Width of the second band of the optical superlattice 3 cos 2x + 4 cos 4x

An atom on the infinite line has H = −d²/dx² + V with V = 3 cos 2x + 4 cos 4x, of period π, in recoil units. Bound the width of band 2, counting the lowest as 1.

Bounds are rounded outwards (lower ones down, upper ones up). Percentages, and bounds on the width for this V, come from the printed numbers.

V is even, so by Floquet theory gap n lies between the levels aₙ and bₙ that grow out of cos nx and sin nx. Band 2 runs from max(a₁, b₁) to min(a₂, b₂), and bounding all four as below shows that these are a₁ and b₂. Subdividing the period proves V ≥ v = −4.29, against −7 from the amplitudes alone.

a₁ is the lowest level among cos x, cos 3x, cos 5x, …, where
V cos x = 1.5 cos x + 3.5 cos 3x + 2 cos 5x
V cos 3x = 3.5 cos x + 1.5 cos 5x + 2 cos 7x
V cos 5x = 2 cos x + 1.5 cos 3x + 1.5 cos 7x + 2 cos 9x
Twice the mean of f(H − E)g, for f and g up to cos 5x, is the matrix

  [2.5 − E, 3.5, 2]
  [3.5, 9 − E, 1.5]
  [2, 1.5, 25 − E]

At E = 0.91 its pivots in Gaussian elimination (exact in sign) are 1.59, 0.386 and −0.274. As one is negative, min–max gives a₁ < 0.91. On the omitted waves H − E ≥ q² + v − E, where q ≥ 7 is the wave number. So the Schur complement is at least the matrix minus Σ uuᵀ/(q² + v − E), with u each wave's column of couplings. For the lower bound take E = 0.892:

omitted | u | denominator
cos 7x | (0, 2, 1.5) | 49 − 4.29 − 0.892 = 43.818
cos 9x | (0, 0, 2) | 81 − 4.29 − 0.892 = 75.818

The entries that change are
(2, 2): 8.108 − 4/43.818 ≈ 8.016713
(2, 3): 1.5 − 3/43.818 ≈ 1.431535
(3, 3): 24.108 − 2.25/43.818 − 4/75.818 ≈ 24.003893

The pivots become 1.61, 0.399 and 0.0981. As none is negative, a₁ ≥ 0.892.

b₂ is the lowest level among sin 2x, sin 4x, sin 6x, …, where
V sin 2x = −2 sin 2x + 1.5 sin 4x + 2 sin 6x
V sin 4x = 1.5 sin 2x + 1.5 sin 6x + 2 sin 8x
V sin 6x = 2 sin 2x + 1.5 sin 4x + 1.5 sin 8x + 2 sin 10x
Up to sin 6x the matrix is

  [2 − E, 1.5, 2]
  [1.5, 16 − E, 1.5]
  [2, 1.5, 36 − E]

At E = 1.743 its pivots are 0.257, 5.50 and −0.117. As one is negative, b₂ < 1.743. For the lower bound take E = 1.741:

omitted | u | denominator
sin 8x | (0, 2, 1.5) | 64 − 4.29 − 1.741 = 57.969
sin 10x | (0, 0, 2) | 100 − 4.29 − 1.741 = 93.969

The entries that change are
(2, 2): 14.259 − 4/57.969 ≈ 14.19000
(2, 3): 1.5 − 3/57.969 ≈ 1.44825
(3, 3): 34.259 − 2.25/57.969 − 4/93.969 ≈ 34.17762

The pivots become 0.259, 5.50 and 0.0677. As none is negative, b₂ ≥ 1.741.

So 0.831 ≤ b₂ − a₁ ≤ 0.851. With other numbers of waves in each sector:

waves | a₁ | b₂ | uncertainty/width | time
1 | [−0.2, 2.6] | [1.64, 2.01] | 374% | 2 ms
2 | [0.881, 0.974] | [1.72, 1.85] | 26% | 2 ms
3 | [0.892, 0.910] | [1.7411, 1.7427] | 2.3% | 3 ms
4 | [0.893846, 0.893941] | [1.74130, 1.74142] | 0.025% | 2 ms
5 | [0.893850, 0.893863] | [1.74130932, 1.74131015] | 0.0016% | 2 ms
6 | [0.89385080, 0.89385083] | [1.74130935, 1.74130938] | 7.1×10⁻⁶% | 2 ms

The width therefore lies in [0.84745852, 0.84745858], about 28% of the free value 4 − 1. Against b₂ ≈ 1.7413094, the upper bound from three waves, 1.7426646, is 0.0013552 too high and the lower one, 1.7411973, is 0.0001121 too low. Using the smallest denominator throughout would leave it 0.0001890 too low. Aronszajn's projection of V − v on the same waves leaves it 0.0000545 too low.

A band's Wannier function is centred on x = 0 if its two edges have the same parity, and on π/2 otherwise (Kohn, Zak). Certified with up to 24 waves, and rounded outwards:

band | bottom | top | centre
1 | a₀ ≥ −1.00 | b₁ ≤ −0.69 | π/2
2 | a₁ ≥ 0.89 | b₂ ≤ 1.75 | π/2
3 | a₂ ≥ 6.09 | b₃ ≤ 8.83 | π/2
4 | a₃ ≥ 10.14 | b₄ ≤ 15.95 | π/2

Changing one amplitude:

amplitude of cos 4x | width of band 2
−4 | [0.952, 0.953]
0 | [1.64, 1.65]
2 | [1.17, 1.18]
4 | [0.847, 0.848]
8 | [0.470, 0.471]
12 | [0.277, 0.278]